Barta's bound for the XXZ model on an 11-site fragment of the face-centred cubic lattice

For 11 spins 1/2, H = Σ (−SᵢˣSⱼˣ − SᵢʸSⱼʸ + 2 SᵢᶻSⱼᶻ) over 18 bonds: 1–3, 1–8, 1–10, 2–4, 2–9, 2–11, 3–5, 3–8, 3–10, 4–6, 4–9, 4–11, 5–10, 6–11, 7–8, 7–9, 8–10, 9–11. Bound the lowest energy E with total Sᶻ = 1/2, and the step from E to the lowest energy with Sᶻ = 3/2.

Bounds are rounded outwards (lower ones down, upper ones up) unless marked “about”, and the stars' minima are rounded down. Errors and the step's range come from the printed bounds.

Every exchange element is −1/2, though the graph has odd loops, so E ≥ min Hψ/ψ for any ψ > 0 on the 462 configurations with 5 spins down. If a counts antiparallel bonds, ψ = 1 has Hψ/ψ = 9 − 1.5a. As a is at most 14 and averages 18×2×5×6/(11×10) = 108/11, −12 ≤ E ≤ −5.727.

Take ψ = tᵃ with t = 1.53. Exchanging an antiparallel bond's spins adds −½t^(the change in a) to the diagonal energy. The worst configuration at each a:
a | configurations | down spins of the worst | Hψ/ψ
14 | 1 | {3,4,7,10,11} | −5 − ½(4t⁻¹ + 10t⁻²) ≥ −8.444
13 | 14 | {2,3,4,7,10} | −4 − ½(t + 2 + 3t⁻¹ + 7t⁻²) ≥ −8.241
12 | 51 | {3,4,7,9,10} | −3 − ½(t² + t + 3 + 3t⁻¹ + 4t⁻²) ≥ −8.271
11 | 116 | {2,3,6,7,8} | −2 − ½(2t² + t + 4 + 4t⁻¹) ≥ −8.414
10 | 115 | {3,4,6,7,8} | −1 − ½(3t² + 2t + 4 + t⁻¹) ≥ −8.369
9 | 82 | {1,4,6,7,8} | −½(4t² + 3t + 2) ≥ −7.977
8 | 35 | {3,5,6,7,8} | 1 − ½(t⁴ + 2t² + 2t + 3) ≥ −7.111
7 | 26 | {1,3,6,7,8} | 2 − ½(t⁴ + 4t² + t + 1) ≥ −6.687
6 | 6 | {1,2,3,8,10} | 3 − ½(t⁴ + 2t² + 3t) ≥ −4.376
5 | 10 | {1,3,6,8,10} | 4 − ½(t⁴ + 4t²) ≥ −3.422
4 | 2 | {3,5,7,8,10} | 5 − ½(t⁴ + 3t) ≥ −0.035
3 | 2 | {1,3,7,8,10} | 6 − ½(t⁴ + 2t²) ≥ 0.919
1 | 2 | {1,3,5,8,10} | 8 − ½(t⁴) ≥ 5.260
So E ≥ −8.444. Raising t worsens the row a = 11, and lowering it a = 14. Numerically, those values of a hold 22% and 9.7% of the true state's weight.

For comparison, a star of d bonds with Sᶻ = m has its lowest level at −Δ/4 − ½√((d+1)²/4 + (Δ² − 1)m²) if |m| ≤ (d − 1)/2, where Δ = 2 is the zz coupling. Its polarized states, at Δd/4, lie higher. H is half the sum of the stars of 2, 3 and 4 bonds around every site, with the minima −0.5 − ½√(1.5² + 3×0.5²), −0.5 − ½√(2² + 3×1²) and −0.5 − ½√(2.5² + 3×1.5²), so E ≥ ½(−3×1.367 − 2×1.823 − 6×2.303) = −10.7825.

The eigenvector certifies −7.90816 ≤ E ≤ −7.90815. Barta's and Rayleigh's bounds, each optimized, with parameters counted after symmetry and errors relative to that upper end:
  tᵃ (1 parameter): −8.426 (6.5%) and −7.711 (2.5%)
  a factor per bond and site (10 parameters): −8.111 (2.6%) and −7.763 (1.8%)
  + pairs at distance 2 (15 parameters): −8.031 (1.6%) and −7.9047 (0.044%)
  + all pairs (20 parameters): −7.989 (1.0%) and −7.9058 (0.030%)
Rayleigh's best t is about 1.756, and at its unrounded value Barta's bound is about −10.3.

With 4 spins down, such functions give [−7.104, −7.06615]. So by them alone the step lies between −7.104 + 7.9058 = 0.8018 and −7.06615 + 7.989 = 0.92285. That sector's eigenvector certifies [−7.06640, −7.06639], and the two eigenvectors narrow the difference to [0.84175, 0.84177].